Boundary terms in a cluster bound for the spinless t–V model on a chain with triangles, pentagons and four sites per cell at n = 1/2

Spinless fermions move on an infinite one-dimensional lattice with sites A, B, C and D in each cell. Each cell's bonds, with the far end's cell offset in brackets, are of five types:
  α: A–D
  β: B–C, B–C(1)
  γ: B–D, B–D(1)
  δ: C–D
  ζ: A–A(1)
Coordination numbers are 3 for A and C, and 4 for B and D.

  H = Σ_bonds [−t T_ij + V q_i q_j],

with T_ij = c†_i c_j + h.c. and q_i = n_i − ½. Here t = 1 and V = 1.5. There are n = 1/2 fermions per site, or 2 per cell, and e is the ground-state energy per site.

Take the cluster B0 A1 B1 C1 D1 A2 B2 C2 D2, with sites numbered 1 to 9 in that order. Sites are named by position, so B1 is site B of cell 1. Which equalities between the means of equivalent operators raise its lower bound on e most, starting from equal weights?

Bounds are rounded outwards (lower ones down, upper ones up). Gaps and percentages come from the printed numbers.

Averaging a ground state over the lattice's symmetries keeps its energy and gives equivalent terms equal means. So if a cluster operator h has the same total coefficient, for each type of term, as one cell of H − μ Σ q_i, then 4e = ⟨h⟩, which is at least the lowest level λ of h over all sectors of particle number. Each bound has its own best μ, and a cluster's means refer to a mixture of the lowest states of h with the right density. The cluster has the bonds α 25 69, β 14 34 38 78, γ 15 35 39 79, δ 45 89, ζ 26. Equal weights give
  h = −0.5(T_14 + T_15 + T_25 + T_34 + T_35 + T_38 + T_39 + T_45 + T_69 + T_78 + T_79 + T_89) − T_26 + 0.75(q_1 q_4 + q_1 q_5 + q_2 q_5 + q_3 q_4 + q_3 q_5 + q_3 q_8 + q_3 q_9 + q_4 q_5 + q_6 q_9 + q_7 q_8 + q_7 q_9 + q_8 q_9) + 1.5 q_2 q_6 − μ[0.5(q_2 + q_4 + q_5 + q_6 + q_8 + q_9) + (1/3)(q_1 + q_3 + q_7)],
and e ≥ −1.0793 at μ ≈ 0.85. The largest sector has 126 states. Some of the means that should agree are (uncertified)
  T_14 0.669, T_34 0.374;
  q_1 q_4 −0.142, q_3 q_4 −0.077;
  T_15 0.276, T_35 0.392.

Upper bounds come from trial states. Uncorrelated sites, filled at random, have energy 0. A Hartree–Fock state with about equal densities on equivalent sites gives e ≤ −0.9467. Matrix-product states of bond dimension 16, 40 and 100 give e ≤ −0.9628, −0.9642 and −0.9643. A gap is the distance from a lower bound to −0.9643, relative to the energy 0.9643 gained over the uncorrelated sites.

If operators F and G are equivalent in the lattice, a multiple of F − G may be added to h, and the best one forces ⟨F⟩ = ⟨G⟩. Below, operators are averaged over the permutations generated by (1 7)(2 6)(4 8)(5 9). For the five types of operator whose means disagree most, among simple ones on up to three orbitals, imposing just the most violated relation gives
  T_14 − T_34, with mean 0.295: e ≥ −1.0756;
  T_35 − T_15, with mean 0.116: e ≥ −1.0789;
  q_3 q_4 − q_1 q_4, with mean 0.065: e ≥ −1.0763;
  q_5 T_14 − q_5 T_34, with mean 0.046: e ≥ −1.0784;
  q_4 T_35 − q_4 T_15, with mean 0.043: e ≥ −1.0783.
Each step below makes such trials and keeps the best, reoptimizing all coefficients. An arrow is a translation, and ~ another symmetry.
step | F | G | their sites | ⟨F⟩, ⟨G⟩ before | both after | lower bound | its rise as a share of the starting gap
1 | T_14 | T_34 | B0 C1 ~ B1 C1 | 0.669, 0.374 | 0.498 | −1.0756 | 3.2%
2 | q_3 q_5 | q_1 q_5 | B1 D1 ~ B0 D1 | −0.042, −0.089 | −0.050 | −1.0720 | 3.1%
3 | q_1 T_35 | q_3 T_15 | B0 B1 D1 ~ B1 B0 D1 | 0.127, 0.070 | 0.096 | −1.0687 | 2.9%
4 | q_1 T_25 | q_3 T_25 | B0 A1 D1 ~ B1 A1 D1 | 0.087, 0.049 | 0.056 | −1.0677 | 0.9%
5 | T_15 | T_35 | B0 D1 ~ B1 D1 | 0.387, 0.319 | 0.345 | −1.0669 | 0.7%
6 | q_1 T_45 | q_3 T_45 | B0 C1 D1 ~ B1 C1 D1 | 0.005, −0.038 | −0.016 | −1.0639 | 2.6%
7 | T_23 | T_12 | A1 B1 ~ B0 A1 | −0.072, −0.091 | −0.077 | −1.0637 | 0.2%
8 | q_1 q_2 | q_2 q_3 | B0 A1 ~ A1 B1 | 0.012, 0.004 | 0.005 | −1.0635 | 0.2%
9 | q_3 q_4 | q_1 q_4 | B1 C1 ~ B0 C1 | −0.095, −0.100 | −0.097 | −1.0634 | 0.1%

Steps 3, 4, 6, 7 and 8 bring in operators that h did not contain. Rounded to three decimals, the final certificate, at μ = 0.991, adds to h
  0.523(T_14 − T_34) + 0.327(q_3 q_5 − q_1 q_5) + 0.16(q_1 T_35 − q_3 T_15) + 0.172(q_1 T_25 − q_3 T_25) + 0.38(T_15 − T_35) + 0.543(q_1 T_45 − q_3 T_45) + 0.085(T_23 − T_12) + 0.258(q_1 q_2 − q_2 q_3) + 0.209(q_3 q_4 − q_1 q_4).
With 0, 1, 2, … fermions the lowest levels are about 4.61, 0.87, −1.77, −3.82, −4.253, −4.253, −4.01, −3.53, −1.72, 0.64. The proved minimum gives e ≥ −4.2534/4 ≥ −1.0634.

Optimizing the weights of H's terms imposes 5 relations and gives −1.0647. Whole families add to that:
family | more relations | lower bound | share of that gap closed
+ q_k T_ij | 12 | −1.0634 | 1.3%
+ T_ij | 1 | −1.0644 | 0.3%
+ q_i q_j | 1 | −1.0645 | 0.2%
+ q_k q_i q_j | 3 | −1.0645 | 0.2%
+ the families on up to two orbitals together | 2 | −1.0642 | 0.5%
+ the families on up to three orbitals together | 17 | −1.0629 | 1.8%
The single families' largest mismatches at the optimized weights are q_3 T_14 0.138 against q_1 T_34 0.127; T_23 −0.069 against T_12 −0.095; q_1 q_2 0.011 against q_2 q_3 0.005; q_3 q_4 q_5 0.014 against q_1 q_4 q_5 0.012.
The last row took 0.2 s from a warm start, and the nine chosen relations reach 97% of its gain over their starting point.

The gap 0.0986 of the best bound splits among the terms of H by the difference of their uncertified means:
term | coefficient per site | mean in the bound | in the best trial state | part of the gap
T_ij on α bonds | −0.25 | 0.423 | 0.594 | −0.043
q_i q_j on α bonds | 0.375 | −0.077 | −0.120 | −0.016
T_ij on β bonds | −0.5 | 0.487 | 0.471 | 0.008
q_i q_j on β bonds | 0.75 | −0.096 | −0.097 | −0.001
T_ij on γ bonds | −0.5 | 0.339 | 0.284 | 0.028
q_i q_j on γ bonds | 0.75 | −0.046 | −0.040 | 0.005
T_ij on δ bonds | −0.25 | 0.442 | 0.520 | −0.020
q_i q_j on δ bonds | 0.375 | −0.051 | −0.063 | −0.005
T_ij on ζ bonds | −0.25 | 0.832 | 0.439 | 0.098
q_i q_j on ζ bonds | 0.375 | −0.192 | −0.073 | 0.045

Result: −1.0629 ≤ e ≤ −0.9643, a gap of 10%. The lower bound comes from adding the families on up to three orbitals together, by a separate certificate that is not shown. The best mean-field energy found, −0.9467, is too high by 0.0176 to 0.1162.